Ground-state conditions that use the Hamiltonian: 6 electrons in 5 orbitals of nitric acid with its O1–N bond stretched to 1.95 Å

Nitric acid (HNO₃, SMILES O[N+](=O)[O-], with its heavy atoms numbered from the left), with its O1–N bond stretched from 1.39 to 1.95 Å. Bond lengths in Å: O1–H 0.97. We keep 6 electrons in 5 localized RHF/6-31G orbitals, and freeze the other 26. Filled in the mean field: 1 = σ(O1–H), 2 = σ(O1–N), 3 = p(O3). Empty: 4 = σ*(O1–N), 5 = σ*(O1–H).

H = Σ h_pq E_pq + ½ Σ (pq|rs)(E_pq E_rs − δ_qr E_ps), where E_pq = a_p†a_q + b_p†b_q, and a and b annihilate up and down electrons. Our bounds are for this finite model, defined by these rounded integrals, with h_pq = h_qp, (pq|rs) = (qp|rs) = (rs|pq) and all others zero. Repulsion integrals under 10 were replaced by their mean field. All energies are in millihartree.
h11 = −3187, h22 = −2774, h33 = −2387, h44 = −2356, h55 = −1908, h12 = −100, h13 = 12, h14 = −37, h15 = −294, h23 = 50, h24 = −124, h25 = 3, h34 = −100, h35 = −5, h45 = −32
(11|11) = 844, (11|22) = 442, (11|33) = 222, (11|44) = 448, (11|55) = 700, (22|22) = 593, (22|33) = 313, (22|44) = 536, (22|55) = 379, (33|33) = 721, (33|44) = 342, (33|55) = 207, (44|44) = 529, (44|55) = 383, (55|55) = 664
(12|12) = 27, (14|14) = 29, (15|15) = 178, (23|23) = 17, (24|24) = 190, (25|25) = 12, (34|34) = 57, (45|45) = 15
(11|15) = 100, (11|23) = 48, (11|24) = 161, (11|25) = 11, (11|34) = 71, (11|35) = 11, (11|45) = −14, (22|12) = 26, (22|14) = 18, (22|15) = 86, (22|24) = −46, (22|25) = −12, (22|34) = 65, (33|12) = 14, (33|15) = 11, (33|23) = −29, (33|24) = −63, (33|34) = −120, (33|35) = −17, (44|12) = 17, (44|14) = 12, (44|15) = 101, (44|24) = −11, (44|25) = −12, (44|34) = 53, (55|12) = −18, (55|15) = 13, (55|23) = 38, (55|24) = 126, (55|25) = 14, (55|34) = 55, (55|35) = 10, (55|45) = −16
(12|14) = 27, (12|15) = 13, (12|45) = 14, (14|25) = 12, (14|45) = 16, (15|23) = 18, (15|24) = 61, (15|25) = −18, (15|34) = 27, (23|24) = 52, (24|34) = 19, (24|45) = −11, (25|45) = 11

We want to raise a lower bound on the energy E of the lowest singlet by using that it is an eigenstate, and not just any state. The variational 2-RDM (two-electron reduced density matrix) lower bound, or bootstrap, is a semidefinite program. Its unknowns are the one- and two-body moments (expectation values), and it minimizes ⟨H⟩ under conditions that the true state meets. The moments that it finds, the minimizer, need not be those of any state. They can be taken real, and averaged over spin rotations. They obey the sum rules ⟨N⟩ = 6, ⟨E_pq N⟩ = 6⟨E_pq⟩ and ⟨S²⟩ = 0, with ⟨b_p†a_q S₊⟩ = 0 since S₊ = Σ a_p†b_p annihilates a singlet. The usual conditions are ⟨O†O⟩ ≥ 0 for every O that removes two electrons (the P condition), adds two (Q) or moves one (G), and each splits into a singlet and a triplet block by the spin of O. We first tried the removal, attachment and spin-flip conditions below on top of P, Q and G, with thresholds just under the exact ones, but together they closed under 1% of the gap. So, to give them more to do, we start with P alone. At each step we try further conditions, going on to larger ones, up to a limit, if none gains much. We shortlist them by their results, and from that list keep the cheapest that gains at least half as much as the best.

For orbital 1, say, α1 = a1†a1, β1 = b1†b1, α1′ = 1 − α1, n1 = E11, m1 = 2 − n1, S1 is its spin, and z1, s1 and d1 project on zero, single and double occupation. A configuration lists the number of electrons in each orbital. The upper bound comes from a trial state, here the lowest singlet eigenvector, at −10788.311. Its main configurations, with their weights rounded down, are 22200 93.2%, 20220 4.6%, 02202 0.64%, 21120 0.64%, 22020 0.27%, 11211 0.22%. Numbers are computed in floating point unless they are called proved. Proved bounds are rounded outwards. Unproved energies and gains can be off by 1 in their last digit, as we round them so that they add up. Working uses the printed numbers, an expectation value given without working uses the unrounded moments, and a 0 may be a small number rounded.

If O takes the state into sectors whose energies are all at least E + Δ, then ⟨O†[H, O]⟩ ≥ Δ⟨O†O⟩. With O a combination of single annihilators (removal) or creators (attachment), this is a matrix condition on the two-body moments, as in the extended Koopmans theorem. For spin flips, O is a combination of the a_p†b_q, and we add the same inequality for O†, which cancels the three-body terms.

We need proved thresholds Δ. The trial state proves E ≤ −10788.311, and P, Q and G prove these bounds on the neighbouring sectors, all rounded outwards.
Removing an electron gives a doublet, at least −10259.900. So removal energies are at least −10259.900 − (−10788.311) ≥ 528.
Adding an electron gives a doublet, at least −10749.138. So attachment energies are at least −10749.138 − (−10788.311) ≥ 39.
Flipping a spin gives a triplet, at least −10628.057. So spin-flip energies are at least −10628.057 − (−10788.311) ≥ 160.

Step 1. P alone gives −13884.079, which leaves a gap of 3095.768. We show a few of the moments, rounded, in units of 10⁻³. We mostly pick ones that differ a lot from the trial state's, or that a test below depends on.
moment | meaning | trial state | minimizer
m2 | holes in σ(O1–N) | 104 | 1741
z1 | σ(O1–H) empty | 7 | −1864
z2 | σ(O1–N) empty | 47 | 741
m1m3 | holes in σ(O1–H) times holes in p(O3) | 1 | 5832
S1·S2 | spin correlation of σ(O1–H) and σ(O1–N) | −1 | −186
S1·S3 | spin correlation of σ(O1–H) and p(O3) | 0 | −1956
E32 | an electron from σ(O1–N) to p(O3) | −32 | −826
Against the trial state, the minimizer changes the terms of H that move no electrons by −2393.98. Among the others, it saves most on moving an electron from σ(O1–N) to p(O3) (−472.10), then an electron from σ(O1–H) to σ*(O1–H) (−254.69).

The largest Δ at which each condition holds in the trial state is 564 for removal, 48 for attachment and 165 for spin flips, and in the minimizer 1365, −394 and −7. That leaves out the eigenvectors of the right-hand side's matrix with eigenvalues under 0.0001.

At each step we search separately for broken removal, attachment and spin-flip inequalities, and reserve up to two numbered tests for them in this step, and up to one in each later step, even if other kinds of test promise more. To find the other numbered tests, we scan thousands of simple inequalities at the minimizer, and pick a few that it breaks, favouring short ones with a large estimated gain.

(1) This tests the energy of flipping a spin in σ(O1–H) and σ*(O1–H), with O = 2 a1†b1 + a5†b5. We write out the commutator's largest terms, with the moments as plain numbers, and add the others last.
⟨[O†, [H, O]]⟩ = ⟨86 E51m2 + 100 E51m1 + 288 S1·S2 + 184 E21 + 56 E21m3 + 72 E41m2 + 11 E51m3 + …⟩ = 86(1.0199) + 100(0.5892) + 288(−0.1865) + 184(0.1204) + 56(−0.3524) + 72(0.2592) + 11(−1.5931) + 18.36 ≈ 114.84
⟨O†O + OO†⟩ = ⟨4 m1 + n5 − 8 z1 − 2 d5 + (16/3) S1·S5⟩ = 11.5766
With Δ = 160, ⟨[O†, [H, O]]⟩ − Δ⟨O†O + OO†⟩ = 114.84 − 160(11.5766) ≈ −1737.42, which is impossible. The trial state gives 8.64.

(2) This tests the energy of adding an electron to σ(O1–N), with O = a2†.
⟨O†[H, O]⟩ = ⟨−357.5 m2 − 593 z2 − 152.25 m2m3 − 214.25 m1m2 + 86 E51m2 + 24 E32m1 − 58.5 E32 + …⟩ = −357.5(1.7409) − 593(0.7409) − 152.25(−1.9674) − 214.25(−0.9986) + 86(1.0199) + 24(2.3794) − 58.5(−0.8264) + 49.86 ≈ −305.22
⟨O†O⟩ = ⟨½ m2⟩ = 0.8704
With Δ = 39, ⟨O†[H, O]⟩ − Δ⟨O†O⟩ = −305.22 − 39(0.8704) ≈ −339.17, which is impossible. The trial state gives 20.97.

(3) An orbital that is empty or doubly occupied acts as a spin ½ (Anderson's pseudospin), which adding a pair flips. W = ¼[(n1 − 1)(n5 − 1) + (E15² + E51²)] is a product of the pseudospins of σ(O1–H) and σ*(O1–H). It is ¼ or −¾ if neither is singly occupied, and otherwise 0. So W ≥ −¾(1 − s1).
⟨¾(1 − s1) + W⟩ = ⟨½ − ½ m1 + ¼ n5 + (3/2) z1 − ¼ m1n5 + ½ E51²⟩ = 500 − ½(−864) + ¼(124) + (3/2)(−1864) − ¼(245) + ½(0) ≈ −1894, which is impossible. The trial state gives 416. Mixing in 1894/2310 ≈ 82% of the trial state would repair it, so alone it can close at most that much of the gap.

Erdahl's T2 condition is ⟨O†O + OO†⟩ ≥ 0 for any sum O of products of a creator followed by two annihilators. The three-body terms cancel. Three sets in braces give the orbitals for each of O's three factors.
A condition's cost is its number of Lagrange multipliers: one for an equation or inequality, and r(r + 1)/2 for each spin block with r rows, which makes 1000 for P, Q and G. Its least eigenvalue is that of its matrix at the current minimizer, in the moments' units, with a row for each distinct product of operators. Its gain is the rise in the bound when we add it and solve again.
To search for good orbitals for a type of condition, we estimate the gains of many choices, solve with up to three of the most promising, and list the best. Other candidates may just take the orbitals of a numbered test. In all we solve with 15 conditions, and list 12. From a long list like this one we also drop some at random, but never the best of all.
condition | cost | least eigenvalue | gain
(3) alone | 1 | – | 977.352
(1) alone | 1 | – | 871.882
(2) alone | 1 | – | 97.482
T2 on {3}†{1}{1,5} | 7 | −5432 | 1049.857
attachment energies ≥ 39 | 15 | – | 357.464
removal energies ≥ 528 | 15 | – | 0.000
(3) for every choice of orbitals | 20 | – | 1271.868
triplet Q | 55 | −500 | 1575.202
singlet Q | 120 | −1997 | 2528.852
triplet G | 325 | −2997 | 2502.489
singlet G | 325 | −5994 | 3067.564
spin-flip energies ≥ 160 | 325 | – | 1293.461
We keep triplet Q, and the gap falls to 1520.566.

Step 2.
moment | meaning | trial state | minimizer
z1 | σ(O1–H) empty | 7 | −961
m1m3 | holes in σ(O1–H) times holes in p(O3) | 1 | 995
S1·S2 | spin correlation of σ(O1–H) and σ(O1–N) | −1 | −500
S1·S3 | spin correlation of σ(O1–H) and p(O3) | 0 | −742
E42 | an electron from σ(O1–N) to σ*(O1–N) | 15 | −67

(4) This tests the energy of flipping a spin in σ(O1–H), with O = a1†b1.
⟨[O†, [H, O]]⟩ = ⟨−72 E41E12 + 72 S1·S2 + 36 E42m1 + 100 E51m1 + (232/3) S1·S4 − 61 E51E42 + 86 E51m2 + …⟩ = −72(−0.7882) + 72(−0.4997) + 36(0.7398) + 100(0.1962) + (232/3)(−0.2255) − 61(−0.2714) + 86(0.1678) + 9.03 ≈ 89.6
⟨O†O + OO†⟩ = ⟨m1 − 2 z1⟩ = 1.9585
With Δ = 160, ⟨[O†, [H, O]]⟩ − Δ⟨O†O + OO†⟩ = 89.6 − 160(1.9585) = −223.76, which is impossible. The trial state gives 4.14.

(5) This tests the amplitude for moving an electron from σ(O1–N) to σ*(O1–N) with the T2 operators u = b1†a2a3 and v = b1†a3a4, writing (u,v) for ⟨u†v + vu†⟩.
(u,u) = ⟨β1′α2α3 + β1α2′α3′⟩ = ⟨β1′ − β1′α2′ − β1′α3′ + α2′α3′⟩ = 18 − 341 − 496 + 0 = −819, which is already impossible
(v,v) = ⟨β1′α3α4 + β1α3′α4′⟩ = ⟨α3′ − β1′α3′ + β1′α4 − α3′α4⟩ = 39 − 496 + (−141) − 38 = −636, which is already impossible
(u,v) = ⟨−a4†a2β1′ + a4†a2α3′⟩ = −378 + 0 = −378
For O = u + v, (O,O) = −819 + (−636) + 2(−378) = −2211, which is impossible. The trial state gives 7.6.

The stability condition is ⟨[O†, [H, O]]⟩ ≥ 0 for every combination O of the E_pq, which keeps N and S and so can't lower the energy.
We solve with 12 conditions, and list 11.
condition | cost | least eigenvalue | gain
(4) alone | 1 | – | 255.541
(5) with any coefficients | 3 | −1117 | 571.668
T2 on {1}†{2,3}{2,3} | 11 | −1495 | 688.881
T2 on {1}†{3}{2,4} | 13 | −1117 | 586.587
removal energies ≥ 528 | 15 | – | 0.000
attachment energies ≥ 39 | 15 | – | 0.000
singlet Q | 120 | −984 | 1454.389
spin-flip energies ≥ 160 | 325 | – | 1271.666
stability condition | 325 | – | 0.000
singlet G | 325 | −1800 | 1495.406
triplet G | 325 | −830 | 1286.517
The last addition has cut the gain of attachment energies ≥ 39 from 357.464 to 0.000. We keep singlet Q, and the gap falls to 66.177.

Step 3.
moment | meaning | trial state | minimizer
m3 | holes in p(O3) | 13 | 27
m1m3 | holes in σ(O1–H) times holes in p(O3) | 1 | 45
m1n4 | holes in σ(O1–H) times electrons in σ*(O1–N) | 6 | 154
n4n5 | electrons in σ*(O1–N) times electrons in σ*(O1–H) | 5 | 154
E51E42 | electrons from σ(O1–H) to σ*(O1–H) and from σ(O1–N) to σ*(O1–N) | −82 | −637
With K = n4 + n5 electrons excited, ⟨K(K − 1)⟩/⟨K⟩ would be 1 for double excitations alone. It is 1.03 in the trial state and 2.47 in the minimizer, whose excitations come in larger bunches.

(6) This tests the energy of adding an electron to p(O3), σ*(O1–N) and σ*(O1–H), with O = 17 a3† − 7 a4† − a5†.
⟨O†[H, O]⟩ = ⟨−111431.5 m3 + 54974.75 m3n4 − 13619.5 E43² − 17341 m2 + 8484 m2n4 + 9902.5 n4 − 27761 m1m3 + …⟩ = −111431.5(0.0273) + 54974.75(0.0522) − 13619.5(−0.1283) − 17341(0.1007) + 8484(0.2007) + 9902.5(0.1273) − 27761(0.0445) + (−25.49) ≈ 1531.22
⟨O†O⟩ = ⟨50 + (289/2) m3 − (49/2) n4 − ½ n5 + 119 E43 + 17 E53 − 7 E54⟩ = 57.2439
With Δ = 39, ⟨O†[H, O]⟩ − Δ⟨O†O⟩ = 1531.22 − 39(57.2439) ≈ −701.29, which is impossible. The trial state gives 840.98. So alone it can close at most 701.29/1542.27 ≈ 45% of the gap.

(7) This tests the amplitude for moving two electrons from σ(O1–H) and σ(O1–N) to σ*(O1–N) and σ*(O1–H) with the T2 operators u = b2†b1a4, v = b2†a2b5, w = b4†a4b5 and x = b4†b1a2.
(u,u) = ⟨β1β2′α4 + β1′β2α4′⟩ = ⟨β1′ − β1′β2′ − β1′α4 + β2′α4⟩ = 40 − 28 − 39 + 50 = 23
(v,v) = ⟨α2β2′β5 + α2′β2β5′⟩ = ⟨α2′ − α2′β2′ − α2′β5 + β2′β5⟩ = 50 − 51 − 32 + 28 = −5, which is already impossible
(w,w) = ⟨α4β4′β5 + α4′β4β5′⟩ = ⟨β4 − α4β4 + α4β5 − β4β5⟩ = 64 − 63 + 39 − 39 = 1
(x,x) = ⟨β1α2β4′ + β1′α2′β4⟩ = ⟨1 − β1′ − α2′ − β4 + β1′α2′ + β1′β4 + α2′β4⟩ = 1000 − 40 − 50 − 64 + 27 + 38 + 50 = 961
(u,v) = ⟨−a2†b5†b1a4⟩ = 4
(u,w) = ⟨−b2†b5†b4b1⟩ = −4
(u,x) = ⟨−a4†b4†b2a2⟩ = 219
(v,w) = ⟨−a2†b4†b2a4⟩ = 0
(v,x) = ⟨−b4†b5†b2b1⟩ = −162
(w,x) = ⟨−a4†b5†b1a2⟩ = 157
For O = 3u − 3v + 3w − x, (O,O) = 9(23) + 9(−5) + 9(1) + 961 − 18(4) + 18(−4) − 6(219) − 18(0) + 6(−162) − 6(157) = −2240, which is impossible. The trial state gives 264.

We can ask that a few orbitals have a positive reduced density matrix, with only the electron numbers and spins that the other orbitals can complete. Its higher moments are new unknowns, shared with any other condition on those orbitals. A density matrix has a row for each allowed state. Higher moments are chosen to make the least eigenvalue as large as possible, even where kept conditions share them.
We solve with 14 conditions, and list 10.
condition | cost | least eigenvalue | gain
(6) alone | 1 | – | 0.163
(7) alone | 1 | – | 25.561
(7) with any coefficients | 10 | −90 | 26.266
density matrix of {2,3} | 15 | −1.5 | 0.976
removal energies ≥ 528 | 15 | – | 0.000
attachment energies ≥ 39 | 15 | – | 0.206
T2 on {2,4}†{5}{1,5} | 24 | −52 | 17.738
triplet G | 325 | −8.9 | 2.289
spin-flip energies ≥ 160 | 325 | – | 0.057
singlet G | 325 | −251 | 62.347
We keep singlet G, and the gap falls to 3.830.

Step 4. The unit is now 10⁻⁴.
moment | meaning | trial state | minimizer
z1 | σ(O1–H) empty | 71 | 95
m1n4 | holes in σ(O1–H) times electrons in σ*(O1–N) | 59 | 288
n4n5 | electrons in σ*(O1–N) times electrons in σ*(O1–H) | 54 | 284
E51² | a pair from σ(O1–H) to σ*(O1–H) | −1657 | −1885
E41E52 | electrons from σ(O1–H) to σ*(O1–N) and from σ(O1–N) to σ*(O1–H) | 30 | −832
Against the trial state, the minimizer changes the terms of H that move no electrons by +4.71. Among the others, it saves most on moving a pair from σ(O1–H) to σ*(O1–H) (−4.06), then two electrons from σ(O1–H) and σ(O1–N) to σ*(O1–N) and σ*(O1–H) (−2.82).
⟨K(K − 1)⟩/⟨K⟩ is 1.37, against 1.03 in the trial state.

(8) This tests the energy of flipping a spin in σ*(O1–N) and σ*(O1–H), with O = a4†b4 + a5†b5.
⟨[O†, [H, O]]⟩ = ⟨−(196/3) E51E42 + (196/3) E41E52 − (488/3) E51E24 − (244/3) E21E54 − 36 E51E43 − (152/3) E42E34 − (76/3) E32n4 + …⟩ = −(196/3)(−0.0884) + (196/3)(−0.0832) − (488/3)(0.0299) − (244/3)(−0.0287) − 36(−0.0497) − (152/3)(0.0339) − (76/3)(−0.0648) + (−0.44) ≈ −0.92
⟨O†O + OO†⟩ = ⟨n4 + n5 − 2 d4 − 2 d5 + (8/3) S4·S5⟩ = −0.0023
With Δ = 160, ⟨[O†, [H, O]]⟩ − Δ⟨O†O + OO†⟩ = −0.92 − 160(−0.0023) ≈ −0.55, which is impossible. The trial state gives 3.61. So alone it can close at most 0.55/4.16 ≈ 13% of the gap.

(9) W = 3 S1·S2 + 2 S1·S5 vanishes unless σ(O1–H) has an unpaired electron. If only orbital 2 has one too, W ≥ −9/4, and if only 5 has, W ≥ −3/2. If both have, W is 5/4 in the quartet and −5/4 ± ½√7 in the doublets. So, rounding down, W ≥ −(21/8) s1.
⟨(21/8) s1 + 3 S1·S2 + 2 S1·S5⟩ = (21/8)(20) + 3(−23) + 2(−23) = −62.5, which is impossible. The trial state gives 16. So alone it can close at most 62.5/78.5 ≈ 80% of the gap.

We solve with 9 conditions, and list 7.
condition | cost | least eigenvalue | gain
(8) alone | 1 | – | 0.008
(9) alone | 1 | – | 0.341
removal energies ≥ 528 | 15 | – | 0.000
attachment energies ≥ 39 | 15 | – | 0.000
T2 on {2,4}†{5}{1,5} | 24 | −35 | 1.343
spin-flip energies ≥ 160 | 325 | – | 0.064
triplet G | 325 | −112 | 1.707
We keep T2 on {2,4}†{5}{1,5}, and the gap falls to 2.487.

Step 5.
moment | meaning | trial state | minimizer
z1 | σ(O1–H) empty | 71 | 82
m1n4 | holes in σ(O1–H) times electrons in σ*(O1–N) | 59 | 229
n4n5 | electrons in σ*(O1–N) times electrons in σ*(O1–H) | 54 | 238
S1·S5 | spin correlation of σ(O1–H) and σ*(O1–H) | −19 | −25
E41E52 | electrons from σ(O1–H) to σ*(O1–N) and from σ(O1–N) to σ*(O1–H) | 30 | −312
⟨K(K − 1)⟩/⟨K⟩ is 1.28, against 1.03 in the trial state.

(10) The spin of σ*(O1–H) can couple to σ(O1–H) only while that holds one electron, and S1·S5 is −¾ in a singlet and ¼ in a triplet. So S1·S5 ≥ −¾ s1.
⟨¾ s1 + S1·S5⟩ = ¾(22) + (−25) = −8.5, which is impossible. The trial state gives 7.3.

(11) X = β1′ + α4 + α5 − α1′ − β5 takes integer values, so X(X − 1) ≥ 0.
⟨½X(X − 1)⟩ = ⟨α1′ + β5 − α1′β1′ − α1′α4 + β1′α4 − α1′α5 + β1′α5 + α1′β5 − β1′β5 + α4α5 − α4β5 − α5β5⟩ = 93 + 98 − 82 − 55 + 59 − 91 + 74 + 74 − 91 + 54 − 65 − 79 = −11, which is impossible. The trial state gives 4.9. So alone it can close at most 11/15.9 ≈ 69% of the gap.

T1 is like T2, but for products of three annihilators. T2′ extends T2 by letting each of its two squares add its own single annihilators, on any of the same orbitals, to O. Braces limit O to some orbitals.
We solve with 19 conditions, and list 12.
condition | cost | least eigenvalue | gain
(11) alone | 1 | – | 0.070
attachment energies ≥ 39 | 15 | – | 0.000
removal energies ≥ 528 | 15 | – | 0.000
density matrix of {1,5} | 15 | −1.4 | 0.044
(10) for every choice of orbitals | 20 | – | 0.042
T2 on {1,2,4}†{1}{5} | 27 | −16 | 0.129
(11) for every choice of orbitals | 30 | – | 0.070
T1 on {1,4,5} | 37 | −11 | 0.063
T2′ on {1,4,5}†{1}{5} | 84 | −14 | 0.091
density matrix of {1,4,5} | 91 | −4.9 | 1.068
spin-flip energies ≥ 160 | 325 | – | 0.000
triplet G | 325 | −60 | 0.657
We keep the density matrix of {1,4,5}, and the gap falls to 1.419.

How much does the threshold matter? The least spin-flip energy, from the sectors' lowest eigenvalues, is 164.6. We impose the spin-flip condition with several thresholds, valid or not.
Δ | bound at the start | with our other additions
60 | −12851.563 | −10789.730
160 | −12590.618 | −10789.730
170 | −12569.212 | −10789.230
215 | −12356.911 | over 100 above the trial state
265 | −12064.979 | over 100 above the trial state
From Δ = 215 on, a result lies above the trial state's −10788.311. So a threshold that is only guessed can give a false bound.

Our five additions cost 615. Leaving out each addition in turn would lose 0.435, 17.676, 34.665, 0.076 and 1.068. For comparison, P, Q and G leave 2.123 alone, or 0.019 with all of T2′.

For the conditions that we kept, the Lagrange multipliers write H as a constant plus terms with nonnegative expectation values (a sum-of-squares certificate, too long to print). Rounding them and the trial state, checking in exact arithmetic and rounding the result outwards proves −10789.730 ≤ E ≤ −10788.311.
Evaluating the certificate in the trial state shows where the remaining gap is, rounded so as to add up: 0.089 in P, 0.074 in triplet Q, 0.243 in singlet Q, 0.694 in singlet G, 0.167 in T2 on {2,4}†{5}{1,5} and 0.152 in the density matrix of {1,4,5}.